How low can the lattice energy of rigid-ion Y₂Si₂O₇ be, over all crystal structures?

Ions are modelled as classical hard spheres with central point charges: Y³⁺ of radius 0.9 Å, Si⁴⁺ of radius 0.35 Å and O²⁻ of radius 1.4 Å. Two ions that don't overlap have the energy Z_i Z_j/r, with r in Å, so the unit is e²/(4πε₀ Å), about 14.4 eV. The radii only define a model, which needn't reproduce a real compound. Bound E₀, the infimum of the Ewald energy per formula unit over all periodic arrangements with the composition Y₂Si₂O₇, at any density and with any cell.

Bounds are rounded outwards (lower ones down, upper ones up), and the separate crystals' energies up. Gaps come from the printed bounds, as does the final percentage saved, which is rounded up.

Onsager spreads each charge over its ion's surface. By Newton's theorem no pair energy changes, and the total with the self-energies Z²/(2R) is a nonnegative field energy. So E₀ ≥ −(18/0.9 + 32/0.35 + 28/1.4)/2 ≈ −(20 + 91.4286 + 20)/2 ≥ −65.8. Shells of like sign may overlap, since that only lowers their repulsion. So the cations' shells can grow by δ if the anions' shrink by δ. The best δ solves 18/(0.9 + δ)² + 32/(0.35 + δ)² = 28/(1.4 − δ)², and δ = 0.6 gives E₀ ≥ −(18/1.5 + 32/0.95 + 28/0.8)/2 ≈ −(12 + 33.6842 + 35)/2 ≥ −40.35.

The contact distances are Y–Y 1.8, Y–Si 1.25, Y–O 2.3, Si–Si 0.7, Si–O 1.75, O–O 2.8, and the radius ratios are 0.64 and 0.25. Each structure type (or its antitype) below has its free parameters tuned within a range and is shrunk until ions touch. Only the nearest shells are listed.
type | O around Y | O around Si | touching, to 0.5% | volume (Å³) | E, at most
pyrochlore | 2 at 2.30, 6 at 2.74 | 6 at 1.99, 6 at 3.81 | Y–O, O–O | 150 | −29.58
The first is Fd-3m (origin choice 1) with a = 10.62, Y at (5/8, 5/8, 5/8), Si at (1/8, 1/8, 1/8), O at (0.187, 0, 0) and (1/2, 1/2, 1/2). Separate crystals, Y₂O₃ (corundum type, −10.881) + 2 SiO₂ (ideal cristobalite type, −10.179 each), give −31.23, which is lower.
The pyrochlore type lies 10.77 above the better smearing bound. No shells overlap in it, so all of that is field energy.

More generally, replace each pair energy by a smooth h_ij(r) that is no larger beyond contact. If the matrix of Fourier transforms ĥ_ij(k) is positive semidefinite, the sum of h over all pairs and self-pairs is a sum of squares over k, so E₀ ≥ −[2h_YY(0) + 2h_SiSi(0) + 7h_OO(0)]/2. A semidefinite program takes h_ij as a Gaussian-smoothed pair energy plus a polynomial in r² times a Gaussian, and interval arithmetic verifies it. Its dual is the relaxed optimum, a set of neighbour shells (uncertified, and counted only above 0.02 neighbours) that no crystal need have. Gaps are relative to the best lattice energy found.
method | O touching Y | O touching Si | h_YY(0), h_SiSi(0), h_OO(0) | lower bound | gap | seconds (per Gaussian width)
ionic radii | – | – | 10.000, 45.714, 2.857 | −65.8 | 111% | –
shifted radii | – | – | 6.000, 16.842, 5.000 | −40.35 | 29% | –
degree 3 | 4.86 | 7.07 | 4.793, 11.959, 5.014 | −34.31 | 9.9% | 0.5
degree 7 | 4.35 | 6.42 | 4.741, 11.864, 4.779 | −33.34 | 6.8% | 0.99
degree 15 | 4.4 | 6.32 | 4.744, 11.876, 4.755 | −33.27 | 6.5% | 2.1
degree 23 | 4.4 | 6.32 | 4.743, 11.875, 4.754 | −33.26 | 6.5% | 3.5
So −33.26 ≤ E₀ ≤ −31.23.

nearest shells | relaxed optimum | pyrochlore type
Y around Y | 7.63 at 4.14, 0.52 at 5.00 | 6 at 3.76, 12 at 6.51
Si around Y | 2.66 at 3.62, 7.1 at 5.73 | 6 at 3.76, 6 at 5.31
O around Y | 4.4 at 2.30, 11 at 4.11 | 2 at 2.30, 6 at 2.74
Si around Si | 9.07 at 3.11, 3.54 at 3.75 | 6 at 3.76, 12 at 6.51
O around Si | 6.32 at 1.75, 23.4 at 3.55 | 6 at 1.99, 6 at 3.81
O around O | 12.5 at 2.80, 12.6 at 4.30 | 6.86 at 2.81–2.82, 1.71 at 3.33
Without the hard cores between like charges, the bound falls to −36.12, and the optimum has O–O pairs at 2.12.

So forming Y₂Si₂O₇ from the separate crystals above can save at most 6.6% of their lattice energy.